13 strictly correlated electrons in a harmonic dot

In the continuous plane, 13 electrons have the angle-averaged density ρ of oscillator orbitals of unit length. By radial nodes and angular momentum, the occupations are 2 in (0, 0), 4 in (0, 1), 2 in (1, 0), 4 in (0, 2) and 1 in (1, 1). Pairs at distance d repel with w = 1/d − 1/√(d² + 4). V is the least mean repulsion of any plan, a joint distribution of the 13 positions with density ρ.

Bounds on V are rounded outwards (lower ones down, upper ones up), and percentages come from the printed numbers unless stated otherwise.

A first bound uses only ∫r²ρ = 2·1 + 4·2 + 2·3 + 4·3 + 1·4 = 32. As Σ_{i<j} d² = 13Σ|r_i|² − |Σr_i|², the mean d² of the 78 pairs is at most (1/6)·32 ≈ 5.33, and since w is falling and convex in d², V is at least 78 times w at that d²: V ≥ 8.2.

Upper bounds. The mean number N(r) within r is 1, 2, … at r = 0.515, 0.745, 0.928, 1.09, 1.23, 1.37, 1.50, 1.63, 1.76, 1.92, 2.10, 2.35. Cut ρ into 2600 thin annuli of equal weight, deal them into 200 equally likely configurations, optimize each one's angles and rotate it at random. Placing electrons at N(r) = t, 1 + t, 2 + t, … for 0 < t < 1 gives V ≤ 16.6021, the zigzag t, 2 − t, 2 + t, 4 − t, 4 + t, … gives 16.5159, and annealing the deal gives 16.4890 (13 s).

Lower bounds. Suppose w ≥ g = u(r) + u(r′) + Σ_{l≤L} K_l(r, r′) cos lθ at all radii and mutual angles θ, where each kernel K_l is positive semidefinite. Summed over all pairs and self-pairs, its term is a sum of squared multipole moments, which average at least those of ρ (zero for l > 0). So V ≥ 12∫ρu + ½∬ρρK₀ − ½Σ∫ρK_l(r, r). A semidefinite program finds g in 20 radial splines, and interval arithmetic checks it everywhere, lowering it slightly where needed. Gaps to the best plan are relative to its repulsion:
L | unknowns | V ≥ | gap | time | g at r = r′ = 1.4
0 | 210 | 7.3292 | 56% | 7 s | 0.0665
1 | 420 | 12.1830 | 26% | 12 s | 0.1481 + 0.1339 cos θ
2 | 630 | 14.6325 | 11% | 12 s | 0.2185 + 0.2409 cos θ + 0.0890 cos 2θ
3 | 840 | 15.7752 | 4.3% | 10 s | 0.2720 + 0.3247 cos θ + 0.1539 cos 2θ + 0.0542 cos 3θ
4 | 1050 | 16.2478 | 1.5% | 14 s | 0.3090 + 0.3828 cos θ + 0.2003 cos 2θ + 0.0896 cos 3θ + 0.0296 cos 4θ
6 | 1470 | 16.4592 | 0.18% | 20 s | 0.3455 + 0.4419 cos θ + 0.2496 cos 2θ + 0.1290 cos 3θ + 0.0591 cos 4θ + 0.0221 cos 5θ + 0.0053 cos 6θ
8 | 1890 | 16.4605 | 0.17% | 27 s | 0.3462 + 0.4432 cos θ + 0.2507 cos 2θ + 0.1300 cos 3θ + 0.0600 cos 4θ + 0.0228 cos 5θ + 0.0058 cos 6θ + 0.0004 cos 7θ + 0.0001 cos 8θ

So 16.4605 ≤ V ≤ 16.4890. What follows is uncertified. In the best plan, multipole fluctuations account for 3% of the unrounded gap (l = 0), 9% (l = 1), 6% (l = 2), 7% (l = 3), 3% (l = 4) and 3% (l = 6). The rest is any other l, w − g on the plan's pairs, and discretization.

The bound's derivative approximates the Kantorovich potential v = δV/δρ; a trap −v would balance the repulsion. The last three columns are averages over the best plan, for an electron at r and for the count within r:
r | N(r) | ρ | v − v(2.8) | outward force | distance to nearest neighbour | count's variance
0.22 | 0.19 | 1.2 | 3.84 | 0.38 | 0.95 | 0.2
0.39 | 0.59 | 1.2 | 3.74 | 0.70 | 0.95 | 0.2
0.73 | 1.93 | 1.1 | 3.38 | 1.3 | 0.94 | 0.5
0.97 | 3.25 | 1.0 | 3.03 | 1.7 | 0.99 | 0.4
1.2 | 4.78 | 0.94 | 2.62 | 1.9 | 0.98 | 1.1
1.3 | 5.50 | 0.91 | 2.42 | 2.1 | 1.0 | 1.3
1.5 | 7.03 | 0.82 | 1.99 | 2.1 | 1.0 | 0.2
1.7 | 8.54 | 0.68 | 1.58 | 2.0 | 1.1 | 1.0
1.9 | 9.90 | 0.52 | 1.19 | 1.8 | 1.2 | 0.9
2.1 | 11.01 | 0.37 | 0.840 | 1.6 | 1.2 | 0.1
2.5 | 12.37 | 0.13 | 0.295 | 1.1 | 1.4 | 0.2
2.8 | 12.79 | 0.048 | 0 | 0.87 | 1.6 | 0.2

How closely the rounded series for g follow w at r = r′ = 1.4 (rounded and not yet lowered, they can slightly exceed it):
θ | w | L = 1 | L = 2 | L = 4 | L = 8
15° | 2.2443 | 0.2774 | 0.5283 | 0.9304 | 1.1191
30° | 0.9098 | 0.2641 | 0.4716 | 0.7259 | 0.7994
45° | 0.4925 | 0.2428 | 0.3888 | 0.4867 | 0.4919
60° | 0.3047 | 0.2151 | 0.2945 | 0.2959 | 0.2998
75° | 0.2061 | 0.1828 | 0.2038 | 0.1861 | 0.2035
90° | 0.1497 | 0.1481 | 0.1295 | 0.1383 | 0.1498
105° | 0.1156 | 0.1134 | 0.0791 | 0.1146 | 0.1146
120° | 0.0943 | 0.0812 | 0.0536 | 0.0923 | 0.0934
150° | 0.0725 | 0.0321 | 0.0544 | 0.0628 | 0.0720
180° | 0.0665 | 0.0142 | 0.0666 | 0.0665 | 0.0664

Each program's dual is a relaxed pair distribution. In any plan 13 + 2⟨Σ_{i<j} cos lθ⟩ is a mean square, but these distributions need to keep it nonnegative only for l ≤ L:
l | L = 1 | L = 2 | L = 4 | L = 8 | plan
1 | 0.6 | 0.1 | 0.4 | 0.5 | 0.6
2 | −137 | 1.9 | 0.3 | 0.5 | 0.6
3 | 47 | −127 | 1.8 | 0.6 | 1.3
4 | 151 | 58 | 7 | 8 | 7
5 | −40 | 27 | −76 | 6 | 4
6 | −106 | 125 | 77 | 2.2 | 2.7